Delsarte–Yudin and Cohn–Woo three-point bounds for 34 particles on the sphere S³ with the Coulomb repulsion 1/r

N = 34 classical particles lie on the unit sphere in ℝ⁴, and r is the chord between two. The energy E sums 1/r over all 561 pairs, and E₀ is its minimum.

Bounds are rounded outwards (lower ones down, upper ones up). The percentages that pairs and triples leave or close come from the printed bounds, and shares of the slack are rounded so that they add up.

With t = x·y = 1 − r²/2, a pair has f(t) = 1/(2 − 2t)^(1/2). The zonal polynomials of S³ are P₁ = t, P₂ = (4t² − 1)/3, P₃ = 2t³ − t, P₄ = (16t⁴ − 12t² + 1)/5, P₅ = (16t⁵ − 16t³ + 3t)/3, P₆ = (64t⁶ − 80t⁴ + 24t² − 1)/7, P₇ = 16t⁷ − 24t⁵ + 10t³ − t, … By the addition theorem, each structure factor S_k = 1 + (1/17) Σ_pairs P_k(t) is a sum of squares. For h = Σ c_k P_k,
E = 578 c₀ − 17 h(1) + Σ_pairs (f − h) + 17 Σ_(k≥1) c_k S_k,
so E₀ ≥ 578 c₀ − 17 h(1) if h ≤ f and c₁, c₂, … ≥ 0.

Where should h touch f? The uniform moments are ⟨t^j⟩ = 0, 1/4, 0, 1/8, 0, 5/64, 0, … If S₁ to S_m vanished, a particle's 33 partners would have Σ t^j = 34⟨t^j⟩ − 1 = −1, 15/2, −1, 13/4, −1, 53/32, −1, … up to j = m. Rule m, the Gauss or Radau quadrature for these sums, puts w partners at each root t of a polynomial. As f's derivatives are nonnegative, its Hermite interpolant there is an h ≤ f. Each has c_k ≥ 0, and proves E₀ ≥ 17 Σ w f. The last column is the rule's own 1 + Σ w P_(m+1)(t), which no real configuration can make negative. All entries are calculated from the unrounded t and w.
m | polynomial | t (w) | f(t) | lower bound | S_(m+1)
1 | 33t + 1 | −1/33 (33) | 0.6966 | 390.8 | −10
2 | (t + 1)(64t − 13) | −1 (6.4), 0.203 (26.6) | 0.5000, 0.7921 | 412.5 | −10
3 | 58t² + 6t − 13 | −0.528 (15.76), 0.425 (17.24) | 0.5720, 0.9321 | 426.46 | −4.7
4 | (t + 1)(78t² − 14t − 13) | −1 (2.15), −0.328 (17.36), 0.508 (13.49) | 0.5000, 0.6135, 1.008 | 430.46 | −4.1
5 | 20t³ + 6t² − 8t − 1 | −0.746 (6.97), −0.119 (15.37), 0.565 (10.66) | 0.5351, 0.6686, 1.072 | 432.379 | −0.97
6 | (t + 1)(112t³ + 18t² − 42t − 3) | −1 (0.62), −0.664 (7.84), −0.070 (14.37), 0.574 (10.17) | 0.5000, 0.5481, 0.6835, 1.083 | 432.590 | 2.3
At m = 7, 32t⁴ + 80t³ + 6t² − 30t − 3 has a root outside (−1, 1). Rule 6 has S₈ = 5.0, S₉ = −1.6, S₁₀ = −0.21, S₁₁ = 0.95, S₁₂ = 1.4. Imposing S_k ≥ 0 up to k = 22 gives 432.647.

For an explicit h of degree 6, round the nodes to −1, −0.65, −0.65, −0.05, −0.05, 0.55, 0.55 (doubled where h is tangent). Calculated unrounded and shown to 6 decimals, f's divided differences are
order 0: 0.5, 0.550482, 0.550482, 0.690066, 0.690066, 1.054093, 1.054093
order 1: 0.144234, 0.166813, 0.232639, 0.328603, 0.606712, 1.171214
order 2: 0.064511, 0.109711, 0.159939, 0.463515, 0.940837
order 3: 0.04758, 0.083712, 0.25298, 0.795537
order 4: 0.038034, 0.141057, 0.45213
order 5: 0.066466, 0.259228
order 6: 0.124363
h = 0.5 + 0.144234(t + 1) + 0.064511(t + 1)(t + 0.65) + 0.04758(t + 1)(t + 0.65)² + 0.038034(t + 1)(t + 0.65)²(t + 0.05) + 0.066466(t + 1)(t + 0.65)²(t + 0.05)² + 0.124363(t + 1)(t + 0.65)²(t + 0.05)²(t − 0.55)
= 0.70707 + 0.352019t + 0.248461t² + 0.20786t³ + 0.276523t⁴ + 0.296537t⁵ + 0.124363t⁶
= 0.813466 + 0.548617 P₁ + 0.394355 P₂ + 0.252199 P₃ + 0.134993 P₄ + 0.055601 P₅ + 0.013602 P₆.
Here f − h = (t + 1)(t + 0.65)²(t + 0.05)²(t − 0.55)² f⁽⁷⁾(ξ)/5040 ≥ 0, h(1) = 2.21283 and E₀ ≥ 432.56.

Could real particles follow rule 6? Call its shells A, B, C, D. The polynomials ℓ_a = Σ ℓ_ak P_k that are 1 on shell a and 0 on the others are −0.0273 − 0.2545 P₁ − 0.2455 P₂ − 1.0182 P₃, 0.3392 − 0.1783 P₁ + 1.5074 P₂ + 2.0249 P₃, 0.3055 − 0.5876 P₁ − 2.2981 P₂ − 1.4049 P₃, 0.3825 + 1.0205 P₁ + 1.0361 P₂ + 0.3982 P₃. Sums of their products would be uniform averages, so a pair in shell c, at t, would carry 34 Σ ℓ_ak ℓ_bk P_k(t)/n_k − ℓ_a(1)δ_bc − ℓ_b(1)δ_ac triangles with the other sides a and b, where n_k = 1, 4, 9, 16 counts harmonics. The table uses the unrounded t and ℓ, and takes each triangle on one of its sides.
ab on c | Gram determinant | count
AA on A | −4 | 0.59
AB on A | −2.77 | −1.41
AC on A | −1.145 | 1.522
AD on A | −0.182 | −1.083
BB on A | −1.766 | 3.513
BC on A | −0.54 | −4.408
BD on A | −0.008 | 10.145
CC on A | −0.02 | 15.995
CD on A | −0.254 | 1.264
DD on A | −1.318 | −0.157
BB on B | −0.911 | −0.785
BC on B | 0.05 | 3.106
BD on B | 0.294 | 4.242
CC on B | 0.542 | 6.643
CD on B | 0.278 | 4.971
DD on B | −0.538 | 0.156
CC on C | 0.985 | 4.711
CD on C | 0.666 | 4.351
DD on C | 0.29 | 3.052
DD on D | 0.39 | 4.745
The count is negative for AB on A, AD on A, BC on A, DD on A and BB on B. The count is positive, although a negative determinant forbids the triangle, for AA on A, AC on A, BB on A, BD on A, CC on A, CD on A and DD on B.

For three distinct particles x, y, z let u = x·y, v = x·z, p = y·z − uv and q = (1 − u²)(1 − v²). The zonal polynomials of the azimuths about x become Q₀ = 1, Q₁ = p, Q₂ = (3p² − q)/2, Q₃ = (5p³ − 3pq)/2, Q₄ = (35p⁴ − 30p²q + 3q²)/8, Q₅ = (63p⁵ − 70p³q + 15pq²)/8, … Averaged over triples, M_k[i, j] = 32⟨u^i v^j Q_k⟩ + ⟨u^(i+j) (1 − u²)^k⟩ is positive semidefinite, by the same addition theorem, and the Gram determinant requires q ≥ p². A semidefinite program adds this up to total degree D, and interval arithmetic verifies its bound.
D | moments | nearest shells t (w) with w > 0.06, uncertified | lower bound | seconds
12 | 101 | …, −0.7 (5.8), −0.3 (5.6), −0.004 (10.6), 0.57 (6.4), 0.59 (3.5) | 432.650 | 1.1
14 | 146 | …, −0.29 (5.4), −0.03 (9.5), 0.15 (1.3), 0.57 (7.8), 0.61 (2) | 432.678 | 4.3
16 | 203 | …, −0.19 (6.9), 0.04 (7.6), 0.41 (0.4), 0.58 (9.1), 0.64 (0.5) | 432.705 | 13

The best of 1000 numerical descents has, numerically, 8 kinds of site, with t from −0.919 to 0.628. Its verified energy gives 432.705 ≤ E₀ ≤ 432.818. Random positions average 476.19, so the correlation energy (the amount that the upper bound saves) is 43.37. Pairs alone leave 0.39% of the correlation energy. Triples close 1.8% of that at D = 12, 18.1% at D = 14 and 33.9% at D = 16, leaving 0.26%.

At D = 16 the gain over pairs (uncertified) falls to 22% without M₁, 51% without M₂, 46% without M₃ and 90% without M₅. It stays above 95% without any one of q ≥ p², M₀ and M₄. These tests don't cover the other constraints. S₁ to S₁₀ are 0, 0.00019, 0, 0.00051, 0.00012, 0.013, 3.1, 2.6, 0.44, 0 in the relaxed optimum (where 0 means under 10⁻⁴) and 2.2×10⁻¹⁰, 0.00027, 5.4×10⁻⁵, 0.0012, 0.011, 0.035, 3.5, 1.8, 0.18, 1.1 in the trial. On the trial, the certificate's slack comes from penalized triangles (47%), the S_k (14%), M₂ (9%), M₄ (8%), M₃ (6%) and smaller terms (16%). No pair's slack can exceed the gap, so interval bounds on it show that a ground state has every r ≥ 0.41.